# A lower bound for every wave function made of electron pairs in fixed orbitals: 10 electrons in 8 orbitals of Zn(CH₃)Cl₂⁻ with its Zn–Cl7 bond stretched to 2.60 Å

Zn(CH₃)Cl₂⁻, trigonal planar at the metal, with its Zn–Cl7 bond stretched from 2.19 to 2.60 Å. Its heavy atoms lie in the yz plane. Bond lengths in Å: Zn–C 2.03. We keep 10 electrons in 8 localized RHF/def2-SVP orbitals, and freeze the other 64. Filled in the mean field: 1 = sp(Cl7), 2 = σ(Zn–C), 3 = σ(Zn–Cl7), 4 = px(Cl7), 5 = p(Cl7). Empty: 6 = σ*(Zn–Cl7), 7 = px(Zn), 8 = σ*(Zn–C). Only h_pp and the Coulomb and exchange integrals are kept, as no others matter below.

H = Σ h_pq E_pq + ½ Σ (pq|rs) (E_pq E_rs − δ_qr E_ps), where E_pq = a†_p↑ a_q↑ + a†_p↓ a_q↓. It is defined by these rounded integrals, in units of 5 millihartree, with h_pq = h_qp and (pq|rs) = (qp|rs) = (rs|pq). Any others are zero.
h11 = −822, h22 = −412, h33 = −782, h44 = −738, h55 = −739, h66 = −427, h77 = −342, h88 = −328
(11|11) = 125, (11|22) = 27, (11|33) = 82, (11|44) = 99, (11|55) = 100, (11|66) = 49, (11|77) = 34, (11|88) = 31, (22|22) = 107, (22|33) = 37, (22|44) = 30, (22|55) = 30, (22|66) = 51, (22|77) = 57, (22|88) = 83, (33|33) = 117, (33|44) = 92, (33|55) = 92, (33|66) = 67, (33|77) = 47, (33|88) = 42, (44|44) = 103, (44|55) = 92, (44|66) = 54, (44|77) = 38, (44|88) = 34, (55|55) = 104, (55|66) = 54, (55|77) = 38, (55|88) = 34, (66|66) = 62, (66|77) = 56, (66|88) = 54, (77|77) = 68, (77|88) = 59, (88|88) = 74
(13|13) = 4, (14|14) = 17, (15|15) = 17, (16|16) = 3, (17|17) = 1, (18|18) = 1, (26|26) = 3, (27|27) = 4, (28|28) = 19, (34|34) = 11, (35|35) = 10, (36|36) = 11, (37|37) = 1, (38|38) = 2, (45|45) = 6, (46|46) = 2, (47|47) = 1, (56|56) = 2, (67|67) = 4, (68|68) = 7, (78|78) = 9

Proved bounds are rounded outwards, the gaps between them come from the printed numbers, and a number after “at most” is rounded up. Means, estimates and other approximate numbers below are rounded one at a time, so a list of them can miss its exact total in the last digit, and one that shows as zero may just be small.

Let E be the lowest energy of 10 electrons among states in which each of these orbitals is either empty or doubly occupied (seniority zero). They include perfect pairing, the antisymmetrized geminal power and pair coupled cluster in these orbitals, so a lower bound on E limits the expectation value of H in any of those wave functions.

## Pairs as hard-core bosons

Let b_p = a_p↓ a_p↑ and N_p = b_p†b_p, which is 0 or 1. The b of different orbitals commute, and b_p b_p† = 1 − N_p. On these states
H = Σ_p (2 h_pp + (pp|pp)) N_p + Σ_{p<q} (4 (pp|qq) − 2 K_pq) N_p N_q + Σ_{p<q} K_pq (b_p†b_q + b_q†b_p),
with K_pq = (pq|pq). Count departures from the mean-field state Φ by x_i = 1 − N_i for its filled orbitals and x_a = N_a for its empty ones. Then the first two sums are
D = −3836 + 363 x1 + 221 x2 + 285 x3 + 189 x4 + 184 x5 + 266 x6 + 226 x7 + 270 x8 + 108 x1x2 + 320 x1x3 + 362 x1x4 + 366 x1x5 − 190 x1x6 − 134 x1x7 − 122 x1x8 + 148 x2x3 + 120 x2x4 + 120 x2x5 − 198 x2x6 − 220 x2x7 − 294 x2x8 + 346 x3x4 + 348 x3x5 − 246 x3x6 − 186 x3x7 − 164 x3x8 + 356 x4x5 − 212 x4x6 − 150 x4x7 − 136 x4x8 − 212 x5x6 − 152 x5x7 − 136 x5x8 + 216 x6x7 + 202 x6x8 + 218 x7x8

## A trial state

Moving a pair from i to a raises D by some Δ. If that were the only excitation, it would have the amplitude −t, with t = K/(Δ/2 + √(Δ²/4 + K²)), and would lower the energy by K t. These are the main ones. Of the twelve excitations with a nonzero K, we keep only the ten with the largest t.

| i → a | K | Δ | t | K t |
| --- | --- | --- | --- | --- |
| 1 → 6 | 3 | 439 | 0.007 | 0.02 |
| 2 → 6 | 3 | 289 | 0.010 | 0.03 |
| 2 → 7 | 4 | 227 | 0.018 | 0.07 |
| 2 → 8 | 19 | 197 | 0.096 | 1.82 |
| 3 → 6 | 11 | 305 | 0.036 | 0.40 |
| 3 → 7 | 1 | 325 | 0.003 | 0.00 |
| 3 → 8 | 2 | 391 | 0.005 | 0.01 |
| 4 → 6 | 2 | 243 | 0.008 | 0.02 |
| 4 → 7 | 1 | 265 | 0.004 | 0.00 |
| 5 → 6 | 2 | 238 | 0.008 | 0.02 |

Tuning the amplitudes numerically for the lowest energy gives
ψ = exp(−0.01 b6†b1 − 0.01 b6†b2 − 0.01 b7†b2 − 0.09 b8†b2 − 0.04 b6†b3 − 0.01 b6†b4 − 0.01 b6†b5) Φ.
Summing exactly over its 16 configurations gives ⟨x⟩ ≈ (0.000, 0.008, 0.002, 0.000, 0.000, 0.002, 0.000, 0.008). D has the mean −3833.78 and the hops −4.49, both rounded up, so E ≤ −3838.27.

## A nearly linear bound on D

The squares will need a positive multiple of each x, so first get rid of most of D's products. They are large, but they are nearly those of the square of the total charge. With y_i = −x_i and y_a = x_a, the sum Σ y is zero, so we may subtract (Σ λ_p y_p)(Σ y). That takes λ_p + λ_q from the coefficient of each y_p y_q, and λ_p from that of x_p, as x² = x. If every y_p y_q had the same coefficient, taking each λ to be half of it would remove them all. In general we tune the λ numerically for the best final bound, together with the bounds on the products that remain. That tuning allows the square of any combination of the b, or of the b†, and not only the simpler squares in the next section. Tuning the λ, with general squares and nothing rounded, reaches a lower bound of about −3838.36 (computed, not proved). With
λ = (59, 49, 101, 73, 73, 139, 85, 63),
D = −3836 + 304 x1 + 172 x2 + 184 x3 + 116 x4 + 111 x5 + 127 x6 + 141 x7 + 207 x8 + 160 x1x3 + 230 x1x4 + 234 x1x5 + 8 x1x6 + 10 x1x7 − 2 x2x3 − 2 x2x4 − 2 x2x5 − 10 x2x6 − 86 x2x7 − 182 x2x8 + 172 x3x4 + 174 x3x5 − 6 x3x6 + 210 x4x5 + 8 x4x7 + 6 x5x7 − 8 x6x7 + 70 x7x8
Keep each positive product k_ia x_i x_a whose filled and empty orbitals are joined by a hop, and drop the other positive products. Bound each negative one by its own x, using x_p (1 − x_q) ≥ 0:
−2 x2x3 ≥ −2 x3, −2 x2x4 ≥ −2 x4, −2 x2x5 ≥ −2 x5, −10 x2x6 ≥ −10 x6, −86 x2x7 ≥ −86 x7, −182 x2x8 ≥ −182 x8, −6 x3x6 ≥ −6 x3, −8 x6x7 ≥ −8 x7
That leaves
D ≥ −3836 + 304 x1 + 172 x2 + 176 x3 + 114 x4 + 109 x5 + 117 x6 + 47 x7 + 25 x8 + 8 x1x6 + 10 x1x7 + 8 x4x7

## Squares that vanish to first order

To first order in its amplitudes, a state like ψ is annihilated by B_i = b_i† + Σ_a t_ia b_a† and by B_a = b_a + Σ_i t_ia b_i. Subtract Σ z_p B_p†B_p from H. Subtract the square of b_i†b_a + t_ia too, with the weight k_ia, which uses up a kept product and costs k_ia t_ia². That removes the hop between i and a exactly if t_ia = K_ia/(z_i + z_a + k_ia). The squares of the B also contain z_p x_p + r_p (1 − x_p), where r_p = Σ_q z_q t_pq², which we round up, and the r are what lowers the bound. A hop c between two filled or two empty orbitals becomes a square when |c| (x_p + x_q) is added, so that is taken from the x too. The z should be as large as all this allows. Subtracting μ Σ y trades the filled orbitals' coefficients against the empty ones'. The numerically tuned value μ = −33 leaves room for
z = (233, 139.2, 118.2, 47, 43, 139.5, 67.3, 43.9)
B1 = b1† + (3/380.5) b6† + (1/310.3) b7† + (1/276.9) b8†
B2 = b2† + (3/278.7) b6† + (4/206.5) b7† + (19/183.1) b8†
B3 = b3† + (11/257.7) b6† + (1/185.5) b7† + (2/162.1) b8†
B4 = b4† + (2/186.5) b6† + (1/122.3) b7†
B5 = b5† + (2/182.5) b6†
B6 = b6 + (3/380.5) b1 + (3/278.7) b2 + (11/257.7) b3 + (2/186.5) b4 + (2/182.5) b5
B7 = b7 + (1/310.3) b1 + (4/206.5) b2 + (1/185.5) b3 + (1/122.3) b4
B8 = b8 + (1/276.9) b1 + (19/183.1) b2 + (2/162.1) b3

The squares' cross terms also change the hops between two filled or two empty orbitals, to c = K_pq − Σ_s z_s t_ps t_qs. The table below adds up their unrounded sizes for each orbital, and rounds up. The c are about
−0.03 for 1–2, 3.95 for 1–3, 16.99 for 1–4, 16.99 for 1–5, −0.13 for 2–3, −0.03 for 2–4, −0.02 for 2–5, 10.93 for 3–4, 9.93 for 3–5, 5.98 for 4–5, 3.93 for 6–7, 6.78 for 6–8, 8.71 for 7–8

| orbital | coefficient of x, with μ | z | r | sizes of its leftover hops | what is left |
| --- | --- | --- | --- | --- | --- |
| 1 | 271 | 233 | 0.01 | 37.96 | 0.05 |
| 2 | 139 | 139.2 | 0.515 | 0.21 | 0.105 |
| 3 | 143 | 118.2 | 0.263 | 24.95 | 0.113 |
| 4 | 81 | 47 | 0.021 | 33.93 | 0.091 |
| 5 | 76 | 43 | 0.017 | 32.93 | 0.087 |
| 6 | 150 | 139.5 | 0.257 | 10.71 | 0.047 |
| 7 | 80 | 67.3 | 0.062 | 12.65 | 0.112 |
| 8 | 58 | 43.9 | 1.52 | 15.49 | 0.13 |

No leftover is negative. The terms k t² add up to at most 0.002. Hence E ≥ −3836 − 0.01 − 0.515 − 0.263 − 0.021 − 0.017 − 0.257 − 0.062 − 1.52 − 0.002 = −3838.667.

The lower bound is at most 0.40 below the upper bound. Evaluating each nonnegative part in ψ shows where that slack lies.

| part | slack |
| --- | --- |
| the squares for the filled orbitals | 0.07 |
| the squares for the empty orbitals | 0.03 |
| the squares for the leftover hops | 0.26 |
| the squares of the b_i†b_a + t | 0.00 |
| the products that were dropped or bounded | 0.02 |
| the leftover terms in x, and rounding | 0.01 |
| rounding of the total and of the rows above | 0.01 |

## Putting the other hops to work

A hop K between two filled or two empty orbitals was paid for by the plain square of b_p + b_q or its adjoint, which doesn't vanish on ψ. Use the square of B_p + B_q instead. It pays for part of the main hops as well, and should win back up to about K Σ_s (t_ps + t_qs)².

| hop | K | estimated gain |
| --- | --- | --- |
| 1–3 | 4 | 0.01 |
| 1–4 | 17 | 0.01 |
| 1–5 | 17 | 0.01 |
| 3–4 | 11 | 0.04 |
| 3–5 | 10 | 0.03 |
| 4–5 | 6 | 0.00 |
| 6–7 | 4 | 0.02 |
| 6–8 | 7 | 0.12 |
| 7–8 | 9 | 0.14 |

Do this for 1–3, 1–4, 3–4, 3–5, 6–7, 6–8 and 7–8, and skip any hop whose estimate is under 5% of the largest. So subtract Σ Z_pq B_p†B_q, where the matrix Z has z on its diagonal and these K off it, and is positive definite. The amplitudes must now solve Σ_j Z_ij t_ja + Σ_b t_ib Z_ba + k_ia t_ia = K_ia, and r_p = Σ t_pq Z_qs t_sp. With μ = −41, take
z = (245.8, 131.4, 134.9, 66.9, 44.9, 157.9, 87.7, 66.8)
B1 = b1† + 0.0066 b6† + 0.0024 b7† + 0.003 b8†
B2 = b2† + 0.0079 b6† + 0.0142 b7† + 0.0949 b8†
B3 = b3† + 0.0367 b6† + 0.0032 b7† + 0.0086 b8†
B4 = b4† + 0.0066 b6† + 0.0056 b7† − 0.0018 b8†
B5 = b5† + 0.0081 b6† − 0.0004 b7† − 0.0012 b8†
B6 = b6 + 0.0066 b1 + 0.0079 b2 + 0.0367 b3 + 0.0066 b4 + 0.0081 b5
B7 = b7 + 0.0024 b1 + 0.0142 b2 + 0.0032 b3 + 0.0056 b4 − 0.0004 b5
B8 = b8 + 0.003 b1 + 0.0949 b2 + 0.0086 b3 − 0.0018 b4 − 0.0012 b5

The squares' cross terms also change the hops between two filled or two empty orbitals, to c = K_pq − Z_pq − Σ t_ps Z_su t_uq. The table below adds up their unrounded sizes for each orbital, and rounds up. The c are about
−0.04 for 1–2, −0.04 for 1–3, −0.01 for 1–4, 16.99 for 1–5, −0.14 for 2–3, −0.01 for 2–4, −0.01 for 2–5, −0.04 for 3–4, −0.05 for 3–5, 5.99 for 4–5, −0.04 for 6–7, −0.15 for 6–8, −0.18 for 7–8

| orbital | coefficient of x, with μ | z | r | sizes of its leftover hops | what is left |
| --- | --- | --- | --- | --- | --- |
| 1 | 263 | 245.8 | 0.009 | 17.09 | 0.119 |
| 2 | 131 | 131.4 | 0.665 | 0.2 | 0.065 |
| 3 | 135 | 134.9 | 0.225 | 0.27 | 0.055 |
| 4 | 73 | 66.9 | 0.01 | 6.06 | 0.05 |
| 5 | 68 | 44.9 | 0.011 | 23.04 | 0.071 |
| 6 | 158 | 157.9 | 0.222 | 0.19 | 0.132 |
| 7 | 88 | 87.7 | 0.033 | 0.23 | 0.103 |
| 8 | 66 | 66.8 | 1.196 | 0.33 | 0.066 |

No leftover is negative. Rounding the amplitudes leaves hops between filled and empty orbitals whose sizes add up to at most 0.074. The terms k t² add up to at most 0.001. Hence E ≥ −3836 − 0.009 − 0.665 − 0.225 − 0.01 − 0.011 − 0.222 − 0.033 − 1.196 − 0.074 − 0.001 = −3838.446.

The lower bound is at most 0.18 below the upper bound. Evaluating each nonnegative part in ψ shows where that slack lies.

| part | slack |
| --- | --- |
| the squares for the filled orbitals | 0.03 |
| the squares for the empty orbitals | 0.02 |
| the squares for the leftover hops | 0.01 |
| the squares of the b_i†b_a + t | 0.00 |
| the products that were dropped or bounded | 0.02 |
| the leftover terms in x, and rounding | 0.08 |
| rounding of the total and of the rows above | 0.02 |

## Result

So, rounding outwards, −3838.45 ≤ E ≤ −3838.27 is proved for this Hamiltonian. The window is 0.18 wide (about 0.90 millihartree), against the 2.27 by which the upper bound lies below the mean-field determinant. Diagonalizing in floating point gives E ≈ −3838.33, which isn't part of the proof.

# The same method for 10 electrons in 8 orbitals of Zn(CH₃)Cl₂⁻ with its Zn–Cl7 bond stretched to 3.75 Å

Zn(CH₃)Cl₂⁻, trigonal planar at the metal, with its Zn–Cl7 bond stretched from 2.19 to 3.75 Å. Bond lengths in Å: Zn–C 2.03. We keep 10 electrons in 8 localized RHF/def2-SVP orbitals, and freeze the other 64. Filled in the mean field: 1 = s(Cl7), 2 = σ(Zn–C), 3 = p(Cl7), 4 = p′(Cl7), 5 = p′′(Cl7). Empty: 6 = p′(Zn), 7 = p(Zn), 8 = σ*(Zn–C). Only h_pp and the Coulomb and exchange integrals are kept, as no others matter below.

H = Σ h_pq E_pq + ½ Σ (pq|rs) (E_pq E_rs − δ_qr E_ps), where E_pq = a†_p↑ a_q↑ + a†_p↓ a_q↓. It is defined by these rounded integrals, in units of 5 millihartree, with h_pq = h_qp and (pq|rs) = (qp|rs) = (rs|pq). Any others are zero.
h11 = −851, h22 = −363, h33 = −700, h44 = −714, h55 = −715, h66 = −325, h77 = −263, h88 = −257
(11|11) = 112, (11|22) = 24, (11|33) = 100, (11|44) = 103, (11|55) = 103, (11|66) = 38, (11|77) = 27, (11|88) = 25, (22|22) = 104, (22|33) = 25, (22|44) = 23, (22|55) = 23, (22|66) = 52, (22|77) = 58, (22|88) = 86, (33|33) = 97, (33|44) = 89, (33|55) = 89, (33|66) = 40, (33|77) = 29, (33|88) = 26, (44|44) = 104, (44|55) = 92, (44|66) = 36, (44|77) = 27, (44|88) = 24, (55|55) = 104, (55|66) = 36, (55|77) = 27, (55|88) = 24, (66|66) = 65, (66|77) = 58, (66|88) = 53, (77|77) = 69, (77|88) = 59, (88|88) = 78
(13|13) = 21, (14|14) = 22, (15|15) = 22, (16|16) = 2, (26|26) = 3, (27|27) = 4, (28|28) = 20, (34|34) = 6, (35|35) = 6, (36|36) = 4, (38|38) = 1, (45|45) = 6, (67|67) = 4, (68|68) = 6, (78|78) = 9

Let E be the lowest energy of 10 electrons among states in which each of these orbitals is either empty or doubly occupied (seniority zero).

## Pairs as hard-core bosons

On these states
H = Σ_p (2 h_pp + (pp|pp)) N_p + Σ_{p<q} (4 (pp|qq) − 2 K_pq) N_p N_q + Σ_{p<q} K_pq (b_p†b_q + b_q†b_p),
with K_pq = (pq|pq). Count departures from the mean-field state Φ by x_i = 1 − N_i for its filled orbitals and x_a = N_a for its empty ones. Then the first two sums are
D = −3647 + 400 x1 + 242 x2 + 157 x3 + 164 x4 + 166 x5 + 205 x6 + 207 x7 + 262 x8 + 96 x1x2 + 358 x1x3 + 368 x1x4 + 368 x1x5 − 148 x1x6 − 108 x1x7 − 100 x1x8 + 100 x2x3 + 92 x2x4 + 92 x2x5 − 202 x2x6 − 224 x2x7 − 304 x2x8 + 344 x3x4 + 344 x3x5 − 152 x3x6 − 116 x3x7 − 102 x3x8 + 356 x4x5 − 144 x4x6 − 108 x4x7 − 96 x4x8 − 144 x5x6 − 108 x5x7 − 96 x5x8 + 224 x6x7 + 200 x6x8 + 218 x7x8

## A trial state

| i → a | K | Δ | t | K t |
| --- | --- | --- | --- | --- |
| 1 → 6 | 2 | 457 | 0.004 | 0.01 |
| 2 → 6 | 3 | 245 | 0.012 | 0.04 |
| 2 → 7 | 4 | 225 | 0.018 | 0.07 |
| 2 → 8 | 20 | 200 | 0.099 | 1.98 |
| 3 → 6 | 4 | 210 | 0.019 | 0.08 |
| 3 → 8 | 1 | 317 | 0.003 | 0.00 |

Tuning the amplitudes numerically for the lowest energy gives
ψ = exp(−0.01 b6†b2 − 0.01 b7†b2 − 0.1 b8†b2 − 0.02 b6†b3) Φ.
Summing exactly over its 7 configurations gives ⟨x⟩ ≈ (0.000, 0.010, 0.000, 0.000, 0.000, 0.000, 0.000, 0.010). D has the mean −3644.889 and the hops −4.227, both rounded up, so E ≤ −3649.11.

## A nearly linear bound on D

With y_i = −x_i and y_a = x_a, the sum Σ y is zero, so we may subtract (Σ λ_p y_p)(Σ y). Tuning the λ, with general squares and nothing rounded, reaches a lower bound of about −3649.14 (computed, not proved). With
λ = (17, 81, 19, 13, 15, 121, 103, 83),
D = −3647 + 383 x1 + 161 x2 + 138 x3 + 151 x4 + 151 x5 + 84 x6 + 104 x7 + 179 x8 − 2 x1x2 + 322 x1x3 + 338 x1x4 + 336 x1x5 − 10 x1x6 + 12 x1x7 − 2 x2x4 − 4 x2x5 − 40 x2x7 − 140 x2x8 + 312 x3x4 + 310 x3x5 − 12 x3x6 + 6 x3x7 + 328 x4x5 − 10 x4x6 + 8 x4x7 − 8 x5x6 + 10 x5x7 + 2 x5x8 − 4 x6x8 + 32 x7x8
Drop the positive products. Bound each negative one by its own x, using x_p (1 − x_q) ≥ 0:
−2 x1x2 ≥ −2 x1, −10 x1x6 ≥ −10 x1, −2 x2x4 ≥ −2 x4, −4 x2x5 ≥ −4 x5, −40 x2x7 ≥ −40 x7, −140 x2x8 ≥ −23 x2 − 117 x8, −12 x3x6 ≥ −12 x6, −10 x4x6 ≥ −10 x4, −8 x5x6 ≥ −8 x5, −4 x6x8 ≥ −4 x6
That leaves
D ≥ −3647 + 371 x1 + 138 x2 + 138 x3 + 139 x4 + 139 x5 + 68 x6 + 64 x7 + 62 x8

## Squares that vanish to first order

Subtract Σ z_p B_p†B_p from H. That removes the hop between i and a exactly if t_ia = K_ia/(z_i + z_a). The numerically tuned value μ = −28 leaves room for
z = (277.9, 110.7, 76.9, 76.9, 76.9, 86.2, 79.2, 76.6)
B1 = b1† + (2/364.1) b6†
B2 = b2† + (3/196.9) b6† + (4/189.9) b7† + (20/187.3) b8†
B3 = b3† + (4/163.1) b6† + (1/153.5) b8†
B4 = b4†
B5 = b5†
B6 = b6 + (2/364.1) b1 + (3/196.9) b2 + (4/163.1) b3
B7 = b7 + (4/189.9) b2
B8 = b8 + (20/187.3) b2 + (1/153.5) b3

The squares' cross terms also change the hops between two filled or two empty orbitals, to c = K_pq − Σ_s z_s t_ps t_qs. The table below adds up their unrounded sizes for each orbital, and rounds up. The c are about
−0.01 for 1–2, 20.99 for 1–3, 22.00 for 1–4, 22.00 for 1–5, −0.09 for 2–3, 0.00 for 2–4, 0.00 for 2–5, 6.00 for 3–4, 6.00 for 3–5, 6.00 for 4–5, 3.96 for 6–7, 5.81 for 6–8, 8.75 for 7–8

| orbital | coefficient of x, with μ | z | r | sizes of its leftover hops | what is left |
| --- | --- | --- | --- | --- | --- |
| 1 | 343 | 277.9 | 0.003 | 65 | 0.103 |
| 2 | 110 | 110.7 | 0.929 | 0.1 | 0.129 |
| 3 | 110 | 76.9 | 0.056 | 33.08 | 0.076 |
| 4 | 111 | 76.9 | 0 | 34 | 0.1 |
| 5 | 111 | 76.9 | 0 | 34 | 0.1 |
| 6 | 96 | 86.2 | 0.081 | 9.78 | 0.101 |
| 7 | 92 | 79.2 | 0.05 | 12.72 | 0.13 |
| 8 | 90 | 76.6 | 1.266 | 14.56 | 0.106 |

No leftover is negative. Hence E ≥ −3647 − 0.003 − 0.929 − 0.056 − 0.081 − 0.05 − 1.266 = −3649.385.

The lower bound is at most 0.28 below the upper bound.

| part | slack |
| --- | --- |
| the squares for the filled orbitals | 0.04 |
| the squares for the empty orbitals | 0.02 |
| the squares for the leftover hops | 0.19 |
| the products that were dropped or bounded | 0.01 |
| the leftover terms in x, and rounding | 0.01 |
| rounding of the total and of the rows above | 0.01 |

## Putting the other hops to work

A hop K between two filled or two empty orbitals was paid for by the plain square of b_p + b_q or its adjoint, which doesn't vanish on ψ. Use the square of B_p + B_q instead.

| hop | K | estimated gain |
| --- | --- | --- |
| 1–3 | 21 | 0.02 |
| 1–4 | 22 | 0.00 |
| 1–5 | 22 | 0.00 |
| 3–4 | 6 | 0.00 |
| 3–5 | 6 | 0.00 |
| 4–5 | 6 | 0.00 |
| 6–7 | 4 | 0.01 |
| 6–8 | 6 | 0.10 |
| 7–8 | 9 | 0.15 |

Do this for 1–3, 6–7, 6–8 and 7–8, and skip any hop whose estimate is under 5% of the largest. So subtract Σ Z_pq B_p†B_q, where the matrix Z has z on its diagonal and these K off it, and is positive definite. The amplitudes must now solve Σ_j Z_ij t_ja + Σ_b t_ib Z_ba = K_ia, and r_p = Σ t_pq Z_qs t_sp. With μ = −38, take
z = (288.9, 100.9, 87.9, 66.9, 66.9, 105.8, 101.8, 100.6)
B1 = b1† + 0.004 b6† − 0.0003 b8†
B2 = b2† + 0.0114 b6† + 0.0151 b7† + 0.0982 b8†
B3 = b3† + 0.0201 b6† − 0.0006 b7† + 0.0047 b8†
B4 = b4†
B5 = b5†
B6 = b6 + 0.004 b1 + 0.0114 b2 + 0.0201 b3
B7 = b7 + 0.0151 b2 − 0.0006 b3
B8 = b8 − 0.0003 b1 + 0.0982 b2 + 0.0047 b3

The squares' cross terms also change the hops between two filled or two empty orbitals, to c = K_pq − Z_pq − Σ t_ps Z_su t_uq. The table below adds up their unrounded sizes for each orbital, and rounds up. The c are about
0.00 for 1–2, −0.01 for 1–3, 22.00 for 1–4, 22.00 for 1–5, −0.08 for 2–3, 0.00 for 2–4, 0.00 for 2–5, 6.00 for 3–4, 6.00 for 3–5, 6.00 for 4–5, −0.02 for 6–7, −0.12 for 6–8, −0.15 for 7–8

| orbital | coefficient of x, with μ | z | r | sizes of its leftover hops | what is left |
| --- | --- | --- | --- | --- | --- |
| 1 | 333 | 288.9 | 0.002 | 44.02 | 0.082 |
| 2 | 100 | 100.9 | 1.049 | 0.09 | 0.059 |
| 3 | 100 | 87.9 | 0.046 | 12.1 | 0.046 |
| 4 | 101 | 66.9 | 0 | 34 | 0.1 |
| 5 | 101 | 66.9 | 0 | 34 | 0.1 |
| 6 | 106 | 105.8 | 0.057 | 0.14 | 0.117 |
| 7 | 102 | 101.8 | 0.024 | 0.17 | 0.054 |
| 8 | 100 | 100.6 | 0.975 | 0.28 | 0.095 |

No leftover is negative. Rounding the amplitudes leaves hops between filled and empty orbitals whose sizes add up to at most 0.049. Hence E ≥ −3647 − 0.002 − 1.049 − 0.046 − 0.057 − 0.024 − 0.975 − 0.049 = −3649.202.

The lower bound is at most 0.10 below the upper bound.

| part | slack |
| --- | --- |
| the squares for the filled orbitals | 0.01 |
| the squares for the empty orbitals | 0.01 |
| the squares for the leftover hops | 0.01 |
| the products that were dropped or bounded | 0.01 |
| the leftover terms in x, and rounding | 0.05 |
| rounding of the total and of the rows above | 0.01 |

## Result

So, rounding outwards, −3649.21 ≤ E ≤ −3649.11 is proved for this Hamiltonian. The window is 0.10 wide (about 0.50 millihartree), against the 2.11 by which the upper bound lies below the mean-field determinant. Diagonalizing in floating point gives E ≈ −3649.13, which isn't part of the proof.

# The same method for 10 electrons in 8 orbitals of Zn(CH₃)Cl₂⁻ with its Zn–Cl7 bond stretched to 5.55 Å

Zn(CH₃)Cl₂⁻, trigonal planar at the metal, with its Zn–Cl7 bond stretched from 2.19 to 5.55 Å. Bond lengths in Å: Zn–C 2.03. We keep 10 electrons in 8 localized RHF/def2-SVP orbitals, and freeze the other 64. Filled in the mean field: 1 = s(Cl7), 2 = σ(Zn–C), 3 = p(Cl7), 4 = p′(Cl7), 5 = p′′(Cl7). Empty: 6 = p(Zn), 7 = p′(Zn), 8 = σ*(Zn–C). Only h_pp and the Coulomb and exchange integrals are kept, as no others matter below.

H = Σ h_pq E_pq + ½ Σ (pq|rs) (E_pq E_rs − δ_qr E_ps), where E_pq = a†_p↑ a_q↑ + a†_p↓ a_q↓. It is defined by these rounded integrals, in units of 5 millihartree, with h_pq = h_qp and (pq|rs) = (qp|rs) = (rs|pq). Any others are zero.
h11 = −832, h22 = −316, h33 = −695, h44 = −696, h55 = −696, h66 = −217, h77 = −203, h88 = −206
(11|11) = 112, (11|22) = 17, (11|33) = 102, (11|44) = 103, (11|55) = 103, (11|66) = 21, (11|77) = 19, (11|88) = 17, (22|22) = 103, (22|33) = 17, (22|44) = 17, (22|55) = 17, (22|66) = 54, (22|77) = 58, (22|88) = 87, (33|33) = 102, (33|44) = 91, (33|55) = 91, (33|66) = 22, (33|77) = 19, (33|88) = 17, (44|44) = 103, (44|55) = 92, (44|66) = 21, (44|77) = 18, (44|88) = 17, (55|55) = 103, (55|66) = 21, (55|77) = 18, (55|88) = 17, (66|66) = 67, (66|77) = 59, (66|88) = 54, (77|77) = 69, (77|88) = 59, (88|88) = 80
(13|13) = 22, (14|14) = 22, (15|15) = 22, (26|26) = 4, (27|27) = 5, (28|28) = 21, (34|34) = 6, (35|35) = 6, (45|45) = 6, (67|67) = 5, (68|68) = 5, (78|78) = 9

Let E be the lowest energy of 10 electrons among states in which each of these orbitals is either empty or doubly occupied (seniority zero).

## Pairs as hard-core bosons

On these states
H = Σ_p (2 h_pp + (pp|pp)) N_p + Σ_{p<q} (4 (pp|qq) − 2 K_pq) N_p N_q + Σ_{p<q} K_pq (b_p†b_q + b_q†b_p),
with K_pq = (pq|pq). Count departures from the mean-field state Φ by x_i = 1 − N_i for its filled orbitals and x_a = N_a for its empty ones. Then the first two sums are
D = −3515 + 384 x1 + 257 x2 + 152 x3 + 145 x4 + 145 x5 + 181 x6 + 181 x7 + 246 x8 + 68 x1x2 + 364 x1x3 + 368 x1x4 + 368 x1x5 − 84 x1x6 − 76 x1x7 − 68 x1x8 + 68 x2x3 + 68 x2x4 + 68 x2x5 − 208 x2x6 − 222 x2x7 − 306 x2x8 + 352 x3x4 + 352 x3x5 − 88 x3x6 − 76 x3x7 − 68 x3x8 + 356 x4x5 − 84 x4x6 − 72 x4x7 − 68 x4x8 − 84 x5x6 − 72 x5x7 − 68 x5x8 + 226 x6x7 + 206 x6x8 + 218 x7x8

## A trial state

| i → a | K | Δ | t | K t |
| --- | --- | --- | --- | --- |
| 2 → 6 | 4 | 230 | 0.017 | 0.07 |
| 2 → 7 | 5 | 216 | 0.023 | 0.12 |
| 2 → 8 | 21 | 197 | 0.105 | 2.21 |

Tuning the amplitudes numerically for the lowest energy gives
ψ = exp(−0.01 b6†b2 − 0.02 b7†b2 − 0.1 b8†b2) Φ.
Summing exactly over its 4 configurations gives ⟨x⟩ ≈ (0.000, 0.010, 0.000, 0.000, 0.000, 0.000, 0.000, 0.010). D has the mean −3512.94 and the hops −4.38, both rounded up, so E ≤ −3517.32.

## A nearly linear bound on D

With y_i = −x_i and y_a = x_a, the sum Σ y is zero, so we may subtract (Σ λ_p y_p)(Σ y). Tuning the λ, with general squares and nothing rounded, reaches a lower bound of about −3517.34 (computed, not proved). With
λ = (−27, 95, −23, −27, −27, 111, 115, 95),
D = −3515 + 411 x1 + 162 x2 + 175 x3 + 172 x4 + 172 x5 + 70 x6 + 66 x7 + 151 x8 + 414 x1x3 + 422 x1x4 + 422 x1x5 + 12 x1x7 − 4 x2x3 − 2 x2x6 − 12 x2x7 − 116 x2x8 + 402 x3x4 + 402 x3x5 + 16 x3x7 + 4 x3x8 + 410 x4x5 + 16 x4x7 + 16 x5x7 + 8 x7x8
Drop the positive products. Bound each negative one by its own x, using x_p (1 − x_q) ≥ 0:
−4 x2x3 ≥ −4 x3, −2 x2x6 ≥ −2 x6, −12 x2x7 ≥ −12 x7, −116 x2x8 ≥ −116 x8
That leaves
D ≥ −3515 + 411 x1 + 162 x2 + 171 x3 + 172 x4 + 172 x5 + 68 x6 + 54 x7 + 35 x8

## Squares that vanish to first order

Subtract Σ z_p B_p†B_p from H. That removes the hop between i and a exactly if t_ia = K_ia/(z_i + z_a). The numerically tuned value μ = −57 leaves room for
z = (287.9, 106, 79.9, 80.9, 80.9, 115.2, 97.3, 79.8)
B1 = b1†
B2 = b2† + (4/221.2) b6† + (5/203.3) b7† + (21/185.8) b8†
B3 = b3†
B4 = b4†
B5 = b5†
B6 = b6 + (4/221.2) b2
B7 = b7 + (5/203.3) b2
B8 = b8 + (21/185.8) b2

The squares' cross terms also change the hops between two filled or two empty orbitals, to c = K_pq − Σ_s z_s t_ps t_qs. The table below adds up their unrounded sizes for each orbital, and rounds up. The c are about
0.00 for 1–2, 22.00 for 1–3, 22.00 for 1–4, 22.00 for 1–5, 0.00 for 2–3, 0.00 for 2–4, 0.00 for 2–5, 6.00 for 3–4, 6.00 for 3–5, 6.00 for 4–5, 4.95 for 6–7, 4.78 for 6–8, 8.71 for 7–8

| orbital | coefficient of x, with μ | z | r | sizes of its leftover hops | what is left |
| --- | --- | --- | --- | --- | --- |
| 1 | 354 | 287.9 | 0 | 66 | 0.1 |
| 2 | 105 | 106 | 1.116 | 0 | 0.116 |
| 3 | 114 | 79.9 | 0 | 34 | 0.1 |
| 4 | 115 | 80.9 | 0 | 34 | 0.1 |
| 5 | 115 | 80.9 | 0 | 34 | 0.1 |
| 6 | 125 | 115.2 | 0.035 | 9.74 | 0.095 |
| 7 | 111 | 97.3 | 0.065 | 13.66 | 0.105 |
| 8 | 92 | 79.8 | 1.355 | 13.49 | 0.065 |

No leftover is negative. Hence E ≥ −3515 − 1.116 − 0.035 − 0.065 − 1.355 = −3517.571.

The lower bound is at most 0.26 below the upper bound.

| part | slack |
| --- | --- |
| the squares for the filled orbitals | 0.03 |
| the squares for the empty orbitals | 0.02 |
| the squares for the leftover hops | 0.19 |
| the products that were dropped or bounded | 0.00 |
| the leftover terms in x, and rounding | 0.00 |
| rounding of the total and of the rows above | 0.02 |

## Putting the other hops to work

A hop K between two filled or two empty orbitals was paid for by the plain square of b_p + b_q or its adjoint, which doesn't vanish on ψ. Use the square of B_p + B_q instead.

| hop | K | estimated gain |
| --- | --- | --- |
| 1–3 | 22 | 0.00 |
| 1–4 | 22 | 0.00 |
| 1–5 | 22 | 0.00 |
| 3–4 | 6 | 0.00 |
| 3–5 | 6 | 0.00 |
| 4–5 | 6 | 0.00 |
| 6–7 | 5 | 0.01 |
| 6–8 | 5 | 0.09 |
| 7–8 | 9 | 0.17 |

Do this for 6–7, 6–8 and 7–8, and skip any hop whose estimate is under 5% of the largest. So subtract Σ Z_pq B_p†B_q, where the matrix Z has z on its diagonal and these K off it, and is positive definite. The amplitudes must now solve Σ_j Z_ij t_ja + Σ_b t_ib Z_ba = K_ia, and r_p = Σ t_pq Z_qs t_sp. With μ = −64, take
z = (280.9, 99.1, 72.9, 73.9, 73.9, 131.8, 117.7, 99.6)
B1 = b1†
B2 = b2† + 0.0147 b6† + 0.0184 b7† + 0.1045 b8†
B3 = b3†
B4 = b4†
B5 = b5†
B6 = b6 + 0.0147 b2
B7 = b7 + 0.0184 b2
B8 = b8 + 0.1045 b2

The squares' cross terms also change the hops between two filled or two empty orbitals, to c = K_pq − Z_pq − Σ t_ps Z_su t_uq. The table below adds up their unrounded sizes for each orbital, and rounds up. The c are about
0.00 for 1–2, 22.00 for 1–3, 22.00 for 1–4, 22.00 for 1–5, 0.00 for 2–3, 0.00 for 2–4, 0.00 for 2–5, 6.00 for 3–4, 6.00 for 3–5, 6.00 for 4–5, −0.03 for 6–7, −0.15 for 6–8, −0.19 for 7–8

| orbital | coefficient of x, with μ | z | r | sizes of its leftover hops | what is left |
| --- | --- | --- | --- | --- | --- |
| 1 | 347 | 280.9 | 0 | 66 | 0.1 |
| 2 | 98 | 99.1 | 1.209 | 0 | 0.109 |
| 3 | 107 | 72.9 | 0 | 34 | 0.1 |
| 4 | 108 | 73.9 | 0 | 34 | 0.1 |
| 5 | 108 | 73.9 | 0 | 34 | 0.1 |
| 6 | 132 | 131.8 | 0.022 | 0.18 | 0.042 |
| 7 | 118 | 117.7 | 0.034 | 0.22 | 0.114 |
| 8 | 99 | 99.6 | 1.083 | 0.35 | 0.133 |

No leftover is negative. Rounding the amplitudes leaves hops between filled and empty orbitals whose sizes add up to at most 0.016. Hence E ≥ −3515 − 1.209 − 0.022 − 0.034 − 1.083 − 0.016 = −3517.364.

The lower bound is at most 0.05 below the upper bound.

| part | slack |
| --- | --- |
| the squares for the filled orbitals | 0.01 |
| the squares for the empty orbitals | 0.01 |
| the squares for the leftover hops | 0.00 |
| the products that were dropped or bounded | 0.00 |
| the leftover terms in x, and rounding | 0.02 |
| rounding of the total and of the rows above | 0.01 |

## Result

So, rounding outwards, −3517.37 ≤ E ≤ −3517.32 is proved for this Hamiltonian. The window is 0.05 wide (about 0.25 millihartree), against the 2.32 by which the upper bound lies below the mean-field determinant. Diagonalizing in floating point gives E ≈ −3517.34, which isn't part of the proof.